Randomly cut springs in a harmonic trellis lattice: the zero-point energy

Atoms of mass 1 on the infinite trellis lattice (the 3.3.3.4.4 tiling, of ladders joined by zigzag bonds) have one displacement x each. A site has 2 leg bonds, 1 rung bond and 2 zigzag bonds. A bond costs ½K(x_i − x_j)², with K = 1 (leg), 1 (rung) and 2 (zigzag). Independently, with probability 1/2, each leg bond is removed.
Bound the quantum ground-state energy per atom, e, with ħ = 1.

Bounds and ranges, including those in percent, are rounded outwards (lower ends down, upper ends up). Gaps and other percentages come from the printed bounds.

Let ξ = 1 or 0 be the factor on a leg bond's stiffness, so that ξ_k = ⟨ξᵏ⟩ = 1/2 for every k ≥ 1. With D the force-constant matrix in mass-weighted coordinates, e = ½ tr √D per atom. This is 1.26524 to 1.26528 if every ξ = 1, and 1.05039 to 1.05044 if every ξ = 0. It is jointly concave in the ξ's and, as a trace norm, jointly convex in their square roots. By Jensen's inequality, the uniform crystal with ξ = 1/2 gives e ≤ 1.1654, and that with ξ = 1/4 = ⟨√ξ⟩² gives e ≥ 1.1102. Raising one ξ lowers D^(−1/2), and with it the slope of e in any other, so e is also concave in the probability. Two pure domains thus give e ≥ 1/2 × 1.26524 + 1/2 × 1.05039 ≥ 1.1578.

At most μ₀ = 1 mode per atom can have ω > 0. The moments μ_k = tr Dᵏ per atom are sums over closed walks on the springs. Staying on one has the weight K(1/m_i + 1/m_j), and stepping to another at the same atom ±K/m. Using one leg bond j times brings a factor ξ_j:
μ₁ = 5 + 2ξ₁ = 6
μ₂ = 34 + 20ξ₁ + 4ξ₂ + 2ξ₁² = 93/2
μ₃ = 260 + 180ξ₁ + 60ξ₂ + 30ξ₁² + 8ξ₃ + 12ξ₁ξ₂ = 789/2
μ₄ = 2104 + 1600ξ₁ + 680ξ₂ + 352ξ₁² + 160ξ₃ + 240ξ₁ξ₂ + 16ξ₄ + 32ξ₁ξ₃ + 18ξ₂² + 4ξ₁²ξ₂ = 3493

Now 2e sums ω over the modes, and μ_k sums ω²ᵏ. By Hölder's inequality, e ≤ ½√(μ₀μ₁) ≤ 1.2248 and e ≥ ½√(μ₁³/μ₂) ≥ 1.0776. Polynomials that are nonnegative for ω ≥ 0 and have no odd power beyond ω, summed over the modes, do better:
(ω − 1.5)²(ω − 3)²(ω² + 9ω + 24.75) = ω⁶ − 27ω⁴ + 379.6875ω² − 820.125ω + 501.1875 ≥ 0, so 1640.25e ≤ 501.1875μ₀ + 379.6875μ₁ − 27μ₂ + μ₃, or e ≤ 1.1696.
ω(ω − 2)²(ω − 3)²(31ω³ + 310ω² + 1111ω + 1500) = 31ω⁸ − 842ω⁶ + 8623ω⁴ − 50004ω² + 54000ω ≥ 0, so 108000e ≥ 50004μ₁ − 8623μ₂ + 842μ₃ − 31μ₄, or e ≥ 1.1383.

Such polynomials with n double roots need the moments up to μ_2n, and the best roots are Gauss nodes. The moments are exact, from an expansion in the fluctuations of ξ with the listed number of terms.
n | μ_2n/μ_(2n−1) | terms | e ≥ | e ≤ | gap/upper bound | seconds from n − 1 to n
2 | 8.85 | 51 | 1.1387 | 1.1695 | 2.6% | 0.003
3 | 9.23 | 226 | 1.1519 | 1.1636 | 1.0% | 0.004
4 | 9.44 | 977 | 1.1562 | 1.1618 | 0.48% | 0.007
5 | 9.58 | 4101 | 1.1579 | 1.1611 | 0.28% | 0.02
6 | 9.68 | 16742 | 1.15883 | 1.16076 | 0.17% | 0.09
8 | 9.83 | 265986 | 1.15961 | 1.16050 | 0.077% | 2
9 | 9.88 | 1045214 | 1.15979 | 1.16044 | 0.056% | 9
In all, 1.15979 ≤ e ≤ 1.16044.

The random mixture lies 0.16% to 0.23% above two pure domains. At other probabilities, with n = 8:
probability | μ₁ | μ₂ | e ≥ | e ≤ | excess over domains
0.1 | 6.8 | 57.22 | 1.24407 | 1.24484 | 0.02% to 0.09%
0.25 | 6.5 | 53.125 | 1.21276 | 1.21357 | 0.09% to 0.17%
0.75 | 5.5 | 40.125 | 1.10524 | 1.10620 | 0.09% to 0.19%
0.9 | 5.2 | 36.42 | 1.07203 | 1.07303 | 0.009% to 0.108%